The Hartree–Fock weight in nitroxyl, from energy moments

Nitroxyl, HNO, lies in the yz plane, with z pointing from N to O and H on the +y side. It has N–H = 1.07 Å, N–O = 1.20 Å and ∠HNO = 109°. Ĥ is the Coulomb Hamiltonian of 12 electrons (4 more are frozen) in 9 orbitals: 3a′² 4a′² 5a′² 6a′² 1a″² 7a′² of Hartree–Fock (RHF) in cc-pVDZ, and the 3 virtual combinations closest to the STO-3G space. Its rounded integrals define a finite-basis problem, not the continuum one. Energies are in mEh, with totals counted from E(RHF) = −129.799 Eh. The Fock levels are 3a′ −1532 (59% on O), 4a′ −982 (48% on N), 5a′ −738 (54% on O), 6a′ −659 (54% on O), 1a″ −591 (57% on O), 7a′ −417 (49% on O), 2a″ 162 (57% on N), 8a′ 499 (57% on H) and 9a′ 759 (54% on N). Percentages are uncertified weights of orbitals on atoms and, below, of vectors in excitations i → a of the RHF determinant (only the largest are listed).

ψ is the lowest of 1316 ¹A′ states (in Cs), with energy E₀. Bound w = |⟨Φ|ψ⟩|², for the RHF determinant Φ, from its Lanczos coefficients a_k (diagonal) and b_k, which encode its energy moments, and a sharp floor under the second level. Bounds are rounded outwards. Widths are taken from the printed bounds; other table entries, intermediate steps and diagnostics use unrounded values.

As exceptions, (V/D)², the share of the variance and the share of the slack come from the printed numbers.

The second ¹A′ level (88% 7a′² → 2a″²), rounded down, is β = 129. A verified Cholesky factorization of Ĥ − β plus a rank-one term proves that only ψ lies below it (this step needs the whole matrix, and is not timed below). So w is Φ's whole weight below 129. These are the heaviest excitations in ψ, each with the norm V and mean energy D of its part of ĤΦ, and the first-order weight (V/D)² (all uncertified):
excitation | coupling V | energy D | (V/D)² | weight in ψ
1a″² → 2a″² | 191 | 772 | 0.061 | 0.032
6a′ 1a″ → 2a″ 9a′ | 182 | 1529 | 0.014 | 0.0063
3a′ 1a″ → 2a″ 9a′ | 181 | 2345 | 0.0060 | 0.0037
5a′ 1a″ → 2a″ 9a′ | 147 | 1591 | 0.0085 | 0.0037
7a′² → 8a′² | 65 | 1381 | 0.0022 | 0.0034

Their V² make up 51% of the variance, b₁² = 500.64². With a₁ = 0, Cantelli's inequality gives w ≥ 129²/(129² + 500.64²) ≈ 0.062. Next, a₂ = 2270.04, so the Ritz values are 1135.02 ∓ √(1135.02² + 500.64²) = −105.51 and 2375.55. As E₀ is below the first, averaging (Ĥ − 2375.55)² in Φ gives w ≤ (500.64² + 2375.55²)/2481.06² ≈ 0.958 (Gauss). For the other side, the pivots of the Lanczos matrix minus β start from d₁ = −129, with d₂ = 2270.04 − 129 + 500.64²/129 = 4084.0. Closing the chain with a* = β + b₂²/d₂ = 129 + 1009.96²/4084.0 = 378.8 makes β an eigenvalue, with the levels −264.3, 129 and 2784.1 (Gauss–Radau) and the lowest eigenvector (1, −0.5280, 0.8292). No spectrum with these moments has less weight below β (Chebyshev–Markov–Stieltjes), so w ≥ 1/(1 + 0.5280² + 0.8292²) ≈ 0.508.

Repeating this for 10 steps (7 ms to find a_k and b_k), the lowest levels also enclose E₀ (Lehmann, Ritz). The last column uses the uncertified w = 0.92012:
k | a_k | b_k | d_k | a* | E₀ ≥ | E₀ ≤ | w ≥ | w ≤ | width/(1 − w)
1 | 0 | 501 | −129 | −1814 | −1943.0 | 0 | 0.062 | 1 | 12
2 | 2270 | 1010 | 4084 | 379 | −264.4 | −105.5 | 0.508 | 0.958 | 5.6
3 | 3026 | 1534 | 2647 | 1018 | −159.6 | −121.2 | 0.769 | 0.940 | 2.1
4 | 3625 | 1911 | 2607 | 1530 | −139.3 | −125.8 | 0.856 | 0.931 | 0.94
5 | 4642 | 2423 | 3112 | 2015 | −133.1 | −127.4 | 0.890 | 0.926 | 0.45
6 | 5291 | 2333 | 3276 | 1790 | −130.5 | −128.1 | 0.907 | 0.924 | 0.21
7 | 5045 | 2470 | 3255 | 2004 | −129.41 | −128.47 | 0.9143 | 0.9219 | 0.095
8 | 5085 | 2310 | 3081 | 1861 | −128.99 | −128.60 | 0.9177 | 0.9212 | 0.044
9 | 4857 | 2258 | 2996 | 1831 | −128.82 | −128.65 | 0.9192 | 0.9209 | 0.021
10 | 4061 | 2247 | 2230 | 2394 | −128.766 | −128.684 | 0.91972 | 0.92060 | 0.011

At k = 3, 88% of the slack is in the lower bound, whose spectrum puts 0.19 at 129. The true second level has 0.0013, and the heaviest excited levels have 0.0034 at 401 (67% 7a′ → 8a′), 0.014 at 631 (73% 1a″² → 2a″²) and 0.0029 at 1452 (10% 4a′ 1a″ → 2a″ 8a′), uncertified. Lowering β to 0 or −77 would leave w ≥ 0.499 or 0.109. Knowing E₀ = −128.73 would give Eckart's w ≥ 129/257.73 ≈ 0.500, and Gordon's w ≤ 1/(1 + (128.73/500.64)²) ≈ 0.938, and then [0.855, 0.927] at k = 2, [0.901, 0.923] at k = 3 and [0.9131, 0.9213] at k = 4.

Varying ∠HNO, with new orbitals each time:
∠HNO | b₁ | a₂ | b₂ | β | w ≥ (Cantelli) | w at k = 2 | w later | heaviest excitation
90° | 498 | 2261 | 1002 | 133 | 0.066 | [0.519, 0.958] | [0.9191, 0.9218] at k = 8 | 3.2% 1a″² → 2a″²
109° | 501 | 2270 | 1010 | 129 | 0.062 | [0.508, 0.958] | [0.9177, 0.9212] at k = 8 | 3.2% 1a″² → 2a″²
120° | 501 | 2273 | 1016 | 110 | 0.045 | [0.465, 0.958] | [0.9158, 0.9204] at k = 8 | 3.2% 1a″² → 2a″²
140° | 498 | 2270 | 1021 | 58 | 0.013 | [0.332, 0.958] | [0.9125, 0.9175] at k = 9 | 3.2% 1a″² → 2a″²
160° | 485 | 2263 | 1006 | −1 | none | [0.158, 0.960] | [0.9089, 0.9136] at k = 12 | 3.2% 1a″² → 2a″²